A moment hierarchy for spins 1/2 on a ring of 18

All 18 sites have spin s = 1/2. H = Σ J Sᵢ·Sⱼ over 18 bonds:
J = 1 on the path 1–2–…–18, 1–18
It has 262,144 states and 36 site symmetries. Enclose its ground-state energy E₀.

Bounds are rounded outwards (lower ones down, upper ones up). Gaps and percentages come from the printed bounds.

Luttinger–Tisza. The matrix J has det(x − J) = (x + 2)(x + 1)²(x − 1)²(x − 2)(x³ − 3x + 1)²(x³ − 3x − 1)². Its lowest eigenvalue is −2, so J + μ ⪰ 0 for μ = 2. Then H + ½Σ μSᵢ² is a sum of squares, and E₀ ≥ −½Σ μ s(s+1) = −½(18×2×0.75) ≥ −13.5000. With s² instead, unentangled states have ⟨H⟩ ≥ −4.5000.

Or split H into solvable pieces and their symmetry images, and add up the minima. S(A) sums the spins on the sites A:
  0.5 S₁·S(2,18) ≥ −0.5×(1/2)×(1 + 1) = −0.5 [18 images]
Pairs in several pieces get their full J: 2×0.5 = 1 on 1–2 (and pairs equivalent by symmetry). So E₀ ≥ −18×0.5 = −9. Luttinger–Tisza's optimum would make 0.5 S₁·S(2,18) ≈ −0.75, below its minimum.

Singlets on 1–18, 2–3, 4–5, 6–7, 8–9, 10–11, 12–13, 14–15, 16–17 give E₀ ≤ −9×0.75 = −6.75.

Matrix-product states of spin 0 keeping 10, 30 and 81 multiplets (0.8 s) certify E₀ ≤ −8.0220, −8.02274 and −8.02274. From below, minimize ⟨H⟩ over moments that obey ⟨O†O⟩ ≥ 0 for O in a growing span of operators, and two commutator conditions that any ground state meets. Quadratics are Sᵢ·Sⱼ, Sᵢ×Sⱼ and the symmetric traceless tensors SᵢᵃSⱼᵇ. Gaps are relative to the best trial energy, −8.02274:
  the identity and the 18 spins, which is Luttinger–Tisza with the best μ (9 moments, <0.1 s): E₀ ≥ −13.5000, gap 68%
  + quadratics on the 18 bonds (33 moments, <0.1 s): E₀ ≥ −8.1065, gap 1.0%
  + quadratics on 36 pairs within distance 2 (75 moments, 0.1 s): E₀ ≥ −8.1058, gap 1.0%
  + quadratics on all 153 pairs (317 moments, 0.9 s): E₀ ≥ −8.0369, gap 0.18%
  + ⟨[H, Sᵢ·Sⱼ×Sₖ]⟩ = 0 (317 moments, 0.5 s): E₀ ≥ −8.0311, gap 0.10%
  + ⟨[O†, [H, O]]⟩ ≥ 0 (317 moments, 2 s): E₀ ≥ −8.0271, gap 0.054%
  + Sᵢ(Sⱼ·Sₖ) and Sᵢ·Sⱼ×Sₖ on connected sites (391 moments, 2 s): E₀ ≥ −8.02329, gap 0.0069%
So −0.445739 ≤ E₀/18 ≤ −0.445707. Entanglement gains at least −4.5 + 8.02274 = 3.52274, and the enclosure's width, 0.00055, is 0.016% of that.

The quadratics gain 5.4631 in reaching −8.0369. That bound falls to −8.0462 (under 1% of the gain lost) without Sᵢ·Sⱼ, falls to −8.0507 (under 1% of the gain lost) without Sᵢ×Sⱼ and falls to −8.0476 (under 1% of the gain lost) without the tensors.

Uncertified mean ⟨Sᵢ·Sⱼ⟩ in the last relaxation (trial state in brackets):
  distance 1: −0.446 (−0.446) on 18 pairs like 1–2
  distance 2: 0.185 (0.184) on 18 pairs like 1–3
  distance 3: −0.157 (−0.157) on 18 pairs like 1–4
  distance 4: 0.111 (0.111) on 18 pairs like 1–5
  distance 5: −0.104 (−0.104) on 18 pairs like 1–6
  distance 6: 0.086 (0.086) on 18 pairs like 1–7
  distance 7: −0.086 (−0.086) on 18 pairs like 1–8
  distance 8: 0.077 (0.077) on 18 pairs like 1–9
  distance 9: −0.081 (−0.081) on 9 pairs like 1–10
The pieces' gap of 12% arises as the trial state's unrounded correlations give 0.5 S₁·S(2,18) ≈ −0.45 against −0.5.

With ⟨H⟩ at most the trial energy, quadratics and commutators certify that in any ground state ⟨Sᵢ·Sⱼ⟩, averaged over the 18 pairs like 1–3, is in [0.182, 0.187], out of [−0.75, 0.25]. Likewise S(S+1) ≤ 0.1, so the total spin is 0. As no loop is frustrated, Lieb–Mattis agrees.